Testing 13 moments of four fermion modes

The c are fermion operators, and n = c†c. Does any state have these means?
  (a) ⟨n₁⟩ = 0.5, ⟨n₂⟩ = 0.5, ⟨n₃⟩ = 0.6, ⟨n₁n₂⟩ = 0.4, ⟨n₂n₃⟩ = 0.1, ⟨n₂n₄⟩ = 0, ⟨n₃n₄⟩ = 0.4, ⟨c†₁c₃⟩ = 0.2, ⟨c†₂c₃⟩ = −0.2, ⟨n₂c†₁c₃⟩ = 0.2, ⟨n₃c†₂c₄⟩ = −0.2, ⟨n₄c†₂c₃⟩ = 0, ⟨c†₁c†₄c₃c₂⟩ = 0
  (b) ⟨n₁⟩ = 0.7, ⟨n₂⟩ = 0.45, ⟨n₃⟩ = 0.15, ⟨n₁n₂⟩ = 0.2, ⟨n₂n₃⟩ = 0.05, ⟨n₂n₄⟩ = 0.2, ⟨n₃n₄⟩ = 0.05, ⟨c†₁c₃⟩ = −0.15, ⟨c†₂c₃⟩ = −0.2, ⟨n₂c†₁c₃⟩ = −0.1, ⟨n₃c†₂c₄⟩ = −0.05, ⟨n₄c†₂c₃⟩ = −0.1, ⟨c†₁c†₄c₃c₂⟩ = 0.15
  (c) ⟨n₁⟩ = 0.68, ⟨n₂⟩ = 0.16, ⟨n₃⟩ = 0.36, ⟨n₁n₂⟩ = 0, ⟨n₂n₃⟩ = 0.16, ⟨n₂n₄⟩ = 0, ⟨n₃n₄⟩ = 0.16, ⟨c†₁c₃⟩ = 0.32, ⟨c†₂c₃⟩ = 0, ⟨n₂c†₁c₃⟩ = 0.2, ⟨n₃c†₂c₄⟩ = 0.16, ⟨n₄c†₂c₃⟩ = −0.1, ⟨c†₁c†₄c₃c₂⟩ = −0.32
  (d) ⟨n₁⟩ = 0.16, ⟨n₂⟩ = 0.2, ⟨n₃⟩ = 0.96, ⟨n₁n₂⟩ = 0, ⟨n₂n₃⟩ = 0.16, ⟨n₂n₄⟩ = 0.14, ⟨n₃n₄⟩ = 0.64, ⟨c†₁c₃⟩ = −0.1, ⟨c†₂c₃⟩ = 0.16, ⟨n₂c†₁c₃⟩ = 0.2, ⟨n₃c†₂c₄⟩ = 0.32, ⟨n₄c†₂c₃⟩ = 0.16, ⟨c†₁c†₄c₃c₂⟩ = 0

(a) For A = x₁·c†₂c₁ + x₂·c†₂c₃ + x₃·c†₄c₂ + x₄·c†₄c₃ with real x, every state has ⟨A†A⟩ = xᵀMx ≥ 0 (the G condition). Here Mᵢⱼ is the real part of ⟨Oᵢ†Oⱼ⟩, for the operators O in A. The given means are real, so the adjoint of each operator has the same mean:
  M₁₁ = ⟨n₁⟩ − ⟨n₁n₂⟩; M₁₂ = ⟨c†₁c₃⟩ − ⟨n₂c†₁c₃⟩; M₁₃ = 0; M₁₄ = ⟨c†₁c†₄c₃c₂⟩
  M₂₂ = ⟨n₃⟩ − ⟨n₂n₃⟩; M₂₃ = 0; M₂₄ = −⟨n₃c†₂c₄⟩
  M₃₃ = ⟨n₂⟩ − ⟨n₂n₄⟩; M₃₄ = ⟨c†₂c₃⟩ − ⟨n₄c†₂c₃⟩
  M₄₄ = ⟨n₃⟩ − ⟨n₃n₄⟩
With the given numbers, M = [[0.1, 0, 0, 0], [0, 0.5, 0, 0.2], [0, 0, 0.5, −0.2], [0, 0.2, −0.2, 0.2]]. No principal 2 × 2 minor is negative. Completing squares,
  10xᵀMx = x₁² + (1/5)(5x₂ + 2x₄)² + (2/15)(−5x₃ + 3x₄)² + (5/3)x₃².

No square has a negative coefficient, which proves nothing by itself. But the means are those of 2|1100⟩ − |1010⟩ − |0110⟩ − 2|0011⟩ (created in the order of the modes), of squared norm 10.

(b) With the given numbers, M = [[0.5, −0.05, 0, 0.15], [−0.05, 0.1, 0, 0.05], [0, 0, 0.25, −0.1], [0.15, 0.05, −0.1, 0.1]]. Completing squares,
  20xᵀMx = (1/5)(5x₃ − 2x₄)² + (1/2)(−x₁ + 2x₂ + x₄)² + (7/10)(5x₁ + x₄)² − 8x₁².

The squared forms are independent, so a negative coefficient makes xᵀMx negative for some x, and no state has these means. For example, A = c†₂c₁ + c†₂c₃ − c†₄c₂ − 2c†₄c₃ demands ⟨n₁⟩ + ⟨n₂⟩ + 5⟨n₃⟩ + 2⟨c†₁c₃⟩ + 4⟨c†₂c₃⟩ − ⟨n₁n₂⟩ − ⟨n₂n₃⟩ − ⟨n₂n₄⟩ − 4⟨n₃n₄⟩ − 2⟨n₂c†₁c₃⟩ + 4⟨n₃c†₂c₄⟩ − 4⟨n₄c†₂c₃⟩ − 4⟨c†₁c†₄c₃c₂⟩ ≥ 0, but 0.7 + 0.45 + 5·0.15 + 2·(−0.15) + 4·(−0.2) − 0.2 − 0.05 − 0.2 − 4·0.05 − 2·(−0.1) + 4·(−0.05) − 4·(−0.1) − 4·0.15 = −0.05.

(c) With the given numbers, M = [[0.68, 0.12, 0, −0.32], [0.12, 0.2, 0, −0.16], [0, 0, 0.16, 0.1], [−0.32, −0.16, 0.1, 0.2]]. Completing squares,
  50xᵀMx = (1/8)(8x₃ + 5x₄)² + (2/5)(3x₁ + 5x₂ − 4x₄)² + (8/95)(19x₁ − 7x₄)² − (555/152)x₄².

No state has these means: A = c†₂c₁ + c†₂c₃ − c†₄c₂ + 2c†₄c₃ demands ⟨n₁⟩ + ⟨n₂⟩ + 5⟨n₃⟩ + 2⟨c†₁c₃⟩ − 4⟨c†₂c₃⟩ − ⟨n₁n₂⟩ − ⟨n₂n₃⟩ − ⟨n₂n₄⟩ − 4⟨n₃n₄⟩ − 2⟨n₂c†₁c₃⟩ − 4⟨n₃c†₂c₄⟩ + 4⟨n₄c†₂c₃⟩ + 4⟨c†₁c†₄c₃c₂⟩ ≥ 0, but 0.68 + 0.16 + 5·0.36 + 2·0.32 − 0.16 − 4·0.16 − 2·0.2 − 4·0.16 + 4·(−0.1) + 4·(−0.32) = −0.24.

(d) With the given numbers, M = [[0.16, −0.3, 0, 0], [−0.3, 0.8, 0, −0.32], [0, 0, 0.06, 0], [0, −0.32, 0, 0.32]]. Completing squares,
  50xᵀMx = 3x₃² + 16(−x₂ + x₄)² + (1/8)(8x₁ − 15x₂)² − (33/8)x₂².

No state has these means: A = 2c†₂c₁ + c†₂c₃ + c†₄c₃ demands 4⟨n₁⟩ + 2⟨n₃⟩ + 4⟨c†₁c₃⟩ − 4⟨n₁n₂⟩ − ⟨n₂n₃⟩ − ⟨n₃n₄⟩ − 4⟨n₂c†₁c₃⟩ − 2⟨n₃c†₂c₄⟩ + 4⟨c†₁c†₄c₃c₂⟩ ≥ 0, but 4·0.16 + 2·0.96 + 4·(−0.1) − 0.16 − 0.64 − 4·0.2 − 2·0.32 = −0.08.